A wire network of eight cells at flux 1/6 per square

· 1 · · ·
· 2 3 4 5
6 3 3 7 ·
· 3 8 · ·

Equal digits mark the unit squares of one cell, and thin wires follow the cells' outlines. With f = 1/6 flux quanta per square, bound the lowest eigenvalue λ of (−i d/ds − a)², where a is the vector potential along a wire and junctions are Kirchhoff. In a superconductor, λ sets the Little–Parks shift of Tc.

Bounds are rounded outwards (lower ones down, upper ones up). Percentages come from the printed bounds.

From the picture's lower left corner, the junctions are at A(1, 3), B(2, 3), C(3, 3), D(4, 3), E(1, 2), F(3, 2), G(4, 2), H(1, 1), I(3, 1), J(2, 0). A ring of length P whose flux is δ from an integer costs at least (2πδ/P)². Share out each wire's kinetic energy among rings:

cells enclosed | wires | P | flux | level | share | share×level ≥
1 | AB AB′ | 4 | 1/6 | π²/144 | 1/2 | 0.0342
3 | BC BE CF EH FI HJ IJ′ | 10 | 2/3 | π²/225 | 1/2 | 0.0219
5 | DG DG′ | 4 | 1/6 | π²/144 | 1/2 | 0.0342
6 | EH EH′ | 4 | 1/6 | π²/144 | 1/2 | 0.0342
7 | FG FI GI | 4 | 1/6 | π²/144 | 1/2 | 0.0342
8 | IJ IJ′ | 4 | 1/6 | π²/144 | 1/2 | 0.0342
1, 2 | AB′ AE BE | 6 | 1/3 | π²/81 | 1/2 | 0.0609
4, 5 | CD CF DG′ FG | 6 | 1/3 | π²/81 | 1/2 | 0.0609
2, 3, 4, 6, 7, 8 | AB AE BC CD DG EH′ GI HJ IJ | 14 | 3/2 | π²/196 | 1/2 | 0.0251

No wire's shares may exceed 1 in all, and each wire collects share×level from every ring through it. The phase θ is for later.

wire | cells beside it | ℓ | θ = 2πf∫x dy | share used | cost per probability
AB | 1, 2 | 1 | 0 | 1 | 0.0342 + 0.0251 = 0.0593
AB′ | 1 | 3 | −π/3 | 1 | 0.0342 + 0.0609 = 0.0951
AE | 2 | 1 | −π/3 | 1 | 0.0609 + 0.0251 = 0.0860
BC | 3 | 1 | 0 | 1 | 0.0219 + 0.0251 = 0.0470
BE | 2, 3 | 2 | −2π/3 | 1 | 0.0219 + 0.0609 = 0.0828
CD | 4 | 1 | 0 | 1 | 0.0609 + 0.0251 = 0.0860
CF | 3, 4 | 1 | −π | 1 | 0.0219 + 0.0609 = 0.0828
DG | 4, 5 | 1 | −4π/3 | 1 | 0.0342 + 0.0251 = 0.0593
DG′ | 5 | 3 | −5π/3 | 1 | 0.0342 + 0.0609 = 0.0951
EH | 3, 6 | 1 | −π/3 | 1 | 0.0219 + 0.0342 = 0.0561
EH′ | 6 | 3 | 0 | 1 | 0.0342 + 0.0251 = 0.0593
FG | 4, 7 | 1 | 0 | 1 | 0.0342 + 0.0609 = 0.0951
FI | 3, 7 | 1 | −π | 1 | 0.0219 + 0.0342 = 0.0561
GI | 7 | 2 | −4π/3 | 1 | 0.0342 + 0.0251 = 0.0593
HJ | 3 | 2 | −π/3 | 1 | 0.0219 + 0.0251 = 0.0470
IJ | 8 | 2 | −π | 1 | 0.0342 + 0.0251 = 0.0593
IJ′ | 3, 8 | 2 | −2π/3 | 1 | 0.0219 + 0.0342 = 0.0561

The cheapest wire bounds the whole, so λ ≥ 0.0470, set by BC and HJ. From above, London's trial state has constant modulus. If its phase winds (0, 0, 1, 0, 0, 0, 0, 0) times around the cells, its loop currents 2πj obey Kirchhoff's equations, with lengths as resistances and winding − flux as the source:

4j₁ − j₂ = −1/6
−j₁ + 4j₂ − 2j₃ = −1/6
−2j₂ + 10j₃ − j₄ − j₆ − j₇ − 2j₈ = 1 − 2/3
−j₃ + 4j₄ − j₅ − j₇ = −1/6
−j₄ + 4j₅ = −1/6
−j₃ + 4j₆ = −1/6
−j₃ − j₄ + 4j₇ = −1/6
−2j₃ + 4j₈ = −1/6

Thus j ≈ (−0.056199, −0.058130, −0.004828, −0.073153, −0.059955, −0.042874, −0.061162, −0.044080), and Σj×(right side) ≈ 0.06432. Times 4π², over the total length 28, this gives λ ≤ 0.09069. The windings (0, 0, 2, 0, 0, 0, 0, 0) give the next-lowest value, 0.2789.

Solving on each wire gives an exact count. The levels below k² number Σ⌊kℓ/π⌋ plus the negative pivots of the Hermitian matrix with diagonal Σ cot kℓ and off-diagonals −Σexp(iθ)/sin kℓ.

Here every kℓ is below π, so only the pivots count.

k | pivots, A to J | count
0.2945 | 7.41, 6.48, 8.06, 5.94, 5.54, 7.92, 3.93, 2.22, 4.22, 0.0025 | 0
0.2946 | 7.41, 6.48, 8.06, 5.94, 5.54, 7.92, 3.93, 2.22, 4.22, −0.0017 | 1

The count gives 0.086730 ≤ λ ≤ 0.086790. The rings reach 54% of that upper bound, and London's exceeds it by 4.5%.

The three methods at this and other fields:

flux f | rings' bound, best shares | λ | London's bound | windings
1/16 | 0.0225 | 0.0417 to 0.0418 | 0.0431 | (0, 0, 0, 0, 0, 0, 0, 0)
1/8 | 0.0341 | 0.0597 to 0.0598 | 0.0611 | (0, 0, 1, 0, 0, 0, 0, 0)
1/6 | 0.0476 | 0.086730 to 0.086790 | 0.0907 | (0, 0, 1, 0, 0, 0, 0, 0)
3/16 | 0.0521 | 0.112 to 0.113 | 0.120 | (0, 0, 1, 0, 0, 0, 0, 0)
1/4 | 0.0792 | 0.196 to 0.197 | 0.245 | (0, 0, 2, 0, 0, 0, 0, 0)
3/8 | 0.0831 | 0.310 to 0.311 | 0.408 | (0, 0, 2, 1, 0, 0, 0, 0)
1/2 | 0.0920 | 0.386 to 0.387 | 0.519 | (0, 1, 2, 1, 0, 1, 0, 0)